Testing second-order perturbation theory for a linear rotor in an axial field

(a) A linear rotor has H = L² + V with V = (1/2) cos θ, in units of its rotational constant. E₀ is its lowest energy. Let C be the energy through second order in P = V. First order is too high and the second-order term is negative, which suggests E₀ ≥ C. Prove or refute this.
(b) As in (a), with V = 4 cos θ.

Bounds are rounded outwards (lower ones down, upper ones up), energy variances are rounded up, and in the proof C is rounded towards E₀. Gaps and percentages come from the rounded numbers as printed.

(a) The ground state has no node, so work among functions of θ alone. Here ∇²ψ = ψ″ + ψ′ cot θ, with weight sin θ. With c = cos θ ∈ [−1, 1], V = c/2.

Without P = c/2 the state is φ = 1, at energy 0. Averaging over the normalized measure, ⟨cⁿ⁺²⟩/⟨cⁿ⟩ = (n + 1)/(n + 3) and odd moments vanish, so ⟨c²⟩ = 1/3. Then the first order is ⟨c/2⟩ = 0. The correction gφ solves −∇²g = −c/2, and matching powers gives g = −c/4. The second order is
  ⟨gP⟩ = ⟨−c²/8⟩ = −1/24
so C = −1/24 < −0.041666.

Let E₁ be the next level in this sector. Without V, level n is n(n + 1). Since
  V + 1/2 = c/2 + 1/2 = (1/2)(c + 1) ≥ 0
min–max gives E₁ ≥ 2 − 1/2 = 3/2. If E₁ ≥ ρ, then (H − E₀)(H − ρ) ≥ 0, so a state of mean energy η < ρ and variance σ² gives Temple's bounds η − σ²/(ρ − η) ≤ E₀ ≤ η.

For ψ = 1 − c/4 + c²/40, Hψ = c³/80 + c²/40 − 1/20. Averaging over the normalized measure, ⟨cⁿ⁺²⟩/⟨cⁿ⟩ = (n + 1)/(n + 3) and odd moments vanish, so ⟨c²⟩ = 1/3, ⟨c⁴⟩ = 1/5 and ⟨c⁶⟩ = 1/7. Then
  ‖ψ‖² = ⟨c⁴/1600 − c³/80 + 9c²/80 − c/2 + 1⟩ = 1/8000 + 3/80 + 1 = 8301/8000
  (ψ, Hψ) = ⟨c⁵/3200 − c⁴/400 + c³/160 + 19c²/800 + c/80 − 1/20⟩ = −1/2000 + 19/2400 − 1/20 = −511/12000
  ‖Hψ‖² = ⟨c⁶/6400 + c⁵/1600 + c⁴/1600 − c³/800 − c²/400 + 1/400⟩ = 1/44800 + 1/8000 − 1/1200 + 1/400 = 1219/672000
so η = (−511/12000)/(8301/8000) = −1022/24903 and σ² = (1219/672000)/(8301/8000) − (1022/24903)² < 0.000064. Thus E₀ ≥ −1022/24903 − 0.000064/(3/2 + 1022/24903) > −0.041081. That exceeds C, so the claim is true here.

So −0.041081 ≤ E₀ ≤ −0.041039, a gap of 0.0092% of the zero-point energy (0.459). Numerically (uncertified) E₀ ≈ −0.0410508. On the same scale the lower bound misses it by 0.0066%, and the upper by 0.0026%. C ≈ −0.0416667 lies below the numerical E₀ by 0.13% of that scale.

(b) With c = cos θ ∈ [−1, 1], V = 4c.

Without P = 4c the state is φ = 1, at energy 0. Averaging over the normalized measure, ⟨cⁿ⁺²⟩/⟨cⁿ⟩ = (n + 1)/(n + 3) and odd moments vanish, so ⟨c²⟩ = 1/3. Then the first order is ⟨4c⟩ = 0. The correction gφ solves −∇²g = −4c, and matching powers gives g = −2c. The second order is
  ⟨gP⟩ = ⟨−8c²⟩ = −8/3
so C = −8/3 < −2.666.

For real W(θ), integrating ‖ψ′ + Wψ‖² by parts gives H = A†A + U, with A = d/dθ + W and U = V + div W − W², where div W = W′ + W cot θ. As A†A ≥ 0, E₀ ≥ inf U, and a number lies under U if the difference can be written with no negative term. With W = a sin θ, U = a²c² + (2a + 4)c − a², and inf U is largest near a = −1.14. For W = −(5/4) sin θ,
  div W = −5c/2 and W² = 25/16 − 25c²/16
  U = 25c²/16 + 3c/2 − 25/16
  U + 77/40 = 25c²/16 + 3c/2 + 29/80 = (25/16)(c + 12/25)² + 1/400 ≥ 0
so E₀ ≥ −77/40 = −1.925. That exceeds C, so the claim is true here.

Upper bound. The mean energy of any trial state is at least E₀. Take ψ = 1 − c, so that ψ′ = sin θ. Averaging over the normalized measure, ⟨cⁿ⁺²⟩/⟨cⁿ⟩ = (n + 1)/(n + 3) and odd moments vanish, so ⟨c²⟩ = 1/3. Then
  norm = ⟨c² − 2c + 1⟩ = 1/3 + 1 = 4/3
  kinetic = ⟨−c² + 1⟩ = −1/3 + 1 = 2/3
  potential = ⟨4c³ − 8c² + 4c⟩ = −8/3
and E₀ ≤ (2/3 − 8/3)/(4/3) = −3/2 = −1.5.

A more flexible state does better. Take ψ = 1 − 7c/4 + c², so that ψ′ = (7/4 − 2c) sin θ. With ⟨c⁴⟩ = 1/5 as well,
  norm = ⟨c⁴ − 7c³/2 + 81c²/16 − 7c/2 + 1⟩ = 1/5 + 27/16 + 1 = 231/80
  kinetic = ⟨−4c⁴ + 7c³ + 15c²/16 − 7c + 49/16⟩ = −4/5 + 5/16 + 49/16 = 103/40
  potential = ⟨4c⁵ − 14c⁴ + 81c³/4 − 14c² + 4c⟩ = −14/5 − 14/3 = −112/15
and E₀ ≤ (103/40 − 112/15)/(231/80) = −1174/693 < −1.694.

So −1.925 ≤ E₀ ≤ −1.694, a gap of 10% of the zero-point energy (2.30). Numerically (uncertified) E₀ ≈ −1.7049. On the same scale the lower bound misses it by 9.6%, and the upper bounds −1.500 and −1.694 by 8.9% and 0.47%. C ≈ −2.6667 lies below the numerical E₀ by 42% of that scale.